Replacing the long-range repulsion in a C₁₂H₁₀ hydrocarbon with one square and one hexagon by a short-range lower bound

The molecule is C₁₂H₁₀, with the SMILES C=CC1=CC2=CC(=C)C2=CC1=C. Its 12 carbons, numbered in that order, have one π orbital each, and the 13 bonds are 1–2–…–8, 9–10–11–12, 3–11, 5–9 and 7–9. The Hamiltonian is H = −t Σ hᵢⱼ + U Σ nᵢ↑nᵢ↓ + Σ Vᵢⱼ(nᵢ − 1)(nⱼ − 1), where hᵢⱼ = Σσ (c†ᵢσ cⱼσ + h.c.) hops along a bond. Here t = 2.4 eV and U = 11.13 eV. The geometry is idealized as flat, with bonds of 1.4 Å, regular rings, radial bonds from the rings and 120° angles in the chains; 1–2–3–11 is trans. The last sum has each pair of atoms once. At r Å apart, Vᵢⱼ is the Mataga–Nishimoto form U/(1 + Ur/14.4) rounded to 0.01 eV, which at the shortest distances gives 5.35 eV at 1.40 Å, 4.40 eV at 1.98 Å and 3.87 eV at 2.425 Å.

E₀ is the lowest energy of this finite Pariser–Parr–Pople model with 12 π electrons. How much of the repulsion can a short-range model keep, while staying below it as an operator?

Bounds are rounded outwards (lower ones down, upper ones up), and the uniform repulsion W is rounded down. Errors come from the printed numbers.

Up to one-body terms the repulsion is ½Σᵢⱼ Vᵢⱼnᵢnⱼ, with Vᵢᵢ = U. Some of its rows are:
atom 1: 11.13, 5.35, 3.87, 3.52, 2.62, 2.13, 1.94, 1.63, 2.27, 2.34, 2.88, 2.62
atom 2: 5.35, 11.13, 5.35, 3.87, 2.88, 2.26, 2.13, 1.79, 2.62, 2.88, 3.87, 3.52
atom 3: 3.87, 5.35, 11.13, 5.35, 3.87, 2.81, 2.68, 2.16, 3.52, 3.87, 5.35, 3.87
atom 4: 3.52, 3.87, 5.35, 11.13, 5.35, 3.60, 3.10, 2.38, 3.87, 3.52, 3.87, 2.88
atom 5: 2.62, 2.88, 3.87, 5.35, 11.13, 5.35, 4.40, 3.08, 5.35, 3.87, 3.52, 2.62
atom 6: 2.13, 2.26, 2.81, 3.60, 5.35, 11.13, 5.35, 3.71, 4.40, 3.10, 2.68, 2.13

Put xᵢ = nᵢ − 1, so that Σxᵢ = 0; all eigenvalues below are on such neutral vectors. If V − W is positive semidefinite on them, dropping ½x·(V − W)x can only lower the energy. This is Onsager's argument, and it leaves the repulsion W and a one-body potential. The simpler model's ground state, tried in the full H, also gives an upper bound. A uniform on-site W can be as large as V's least eigenvalue, 4.431 eV, whose charge pattern is (0.08, −0.16, 0.37, −0.30, 0.41, −0.23, 0.31, −0.09, −0.44, 0.30, −0.35, 0.10). With W = 4.43 eV, the dropped term's mean in H's numerical ground state is spread over V's eigenvectors as follows.

eigenvalue v | ⟨x²⟩ along it | ½(v − 4.43)⟨x²⟩
4.431 | 0.5646 | 0.0003
4.708 | 0.4869 | 0.068
5.090 | 0.4691 | 0.155
5.330 | 0.4474 | 0.201
5.786 | 0.4175 | 0.283
6.260 | 0.3855 | 0.353
7.305 | 0.2228 | 0.320
7.595 | 0.1710 | 0.271
9.809 | 0.1443 | 0.388
11.305 | 0.0909 | 0.312
16.326 | 0.0619 | 0.368

A small semidefinite program then chooses, for each of three ranges, a W that is positive semidefinite on neutral vectors and makes that mean nearly least, and V − W ⪰ 0 is checked exactly after rounding. The longest-ranged W is not shown. The table has each entry where some W isn't 0.

atom or pair | V | W on-site | W up to one bond
1 | 11.13 | 6.37 | 7.89
2 | 11.13 | 3.92 | 6.74
3 | 11.13 | 4.43 | 6.02
4 | 11.13 | 4.91 | 6.09
5 | 11.13 | 3.51 | 6.16
6 | 11.13 | 6.25 | 6.02
7 | 11.13 | 2.82 | 5.73
8 | 11.13 | 7.40 | 7.73
9 | 11.13 | 4.52 | 6.07
10 | 11.13 | 5.31 | 6.21
11 | 11.13 | 3.20 | 5.91
12 | 11.13 | 7.11 | 6.56
1–2 | 5.35 | 0 | 1.74
2–3 | 5.35 | 0 | 0.85
3–4 | 5.35 | 0 | 0.68
3–11 | 5.35 | 0 | 0.84
4–5 | 5.35 | 0 | 1.00
5–6 | 5.35 | 0 | 0.90
5–9 | 5.35 | 0 | 0.75
6–7 | 5.35 | 0 | 0.46
7–8 | 5.35 | 0 | 1.23
7–9 | 5.35 | 0 | 0.58
9–10 | 5.35 | 0 | 0.91
10–11 | 5.35 | 0 | 0.78
11–12 | 5.35 | 0 | 0.82

Each interacting model's energy is certified by Barta's inequality in Lieb's cone of spin-reflection-positive states, in about 8.1 s. The best determinant found, which breaks spin symmetry with |n↑ − n↓| up to 0.77, gives −19.792 eV, which is 2.351 eV above the last row's upper bound. Errors are measured from that bound, as shares of this correlation energy.

W | largest eigenvalue of V − W | dropped term's mean in H's state | Σ⟨nᵢ↑nᵢ↓⟩ in the simpler model | E₀ ≥ | E₀ ≤ | lower bound's error
none (Hartree) | 16.33 | 10.388 | 3.00 | −36.460 | −17.671 | 609%
uniform on-site | 11.90 | 2.719 | 2.07 | −25.268 | −21.634 | 133%
on-site | 11.61 | 2.123 | 1.94 | −24.555 | −21.793 | 103%
up to one bond | 8.22 | 0.894 | 1.84 | −23.108 | −22.060 | 41%
up to two bonds | 6.11 | 0.448 | 1.78 | −22.614 | −22.119 | 20%
all of V | 0.00 | 0.000 | 1.73 | −22.144 | −22.143 | –

Cutting V off in the fluctuations x, while keeping the one-body potential, isn't safe. Taking U alone or U and the bonds' Vᵢⱼ as W leaves least eigenvalues of −6.70 and −8.14 eV in V − W, and gives energies of about −15.291 and −22.627 eV, the first of which is above E₀.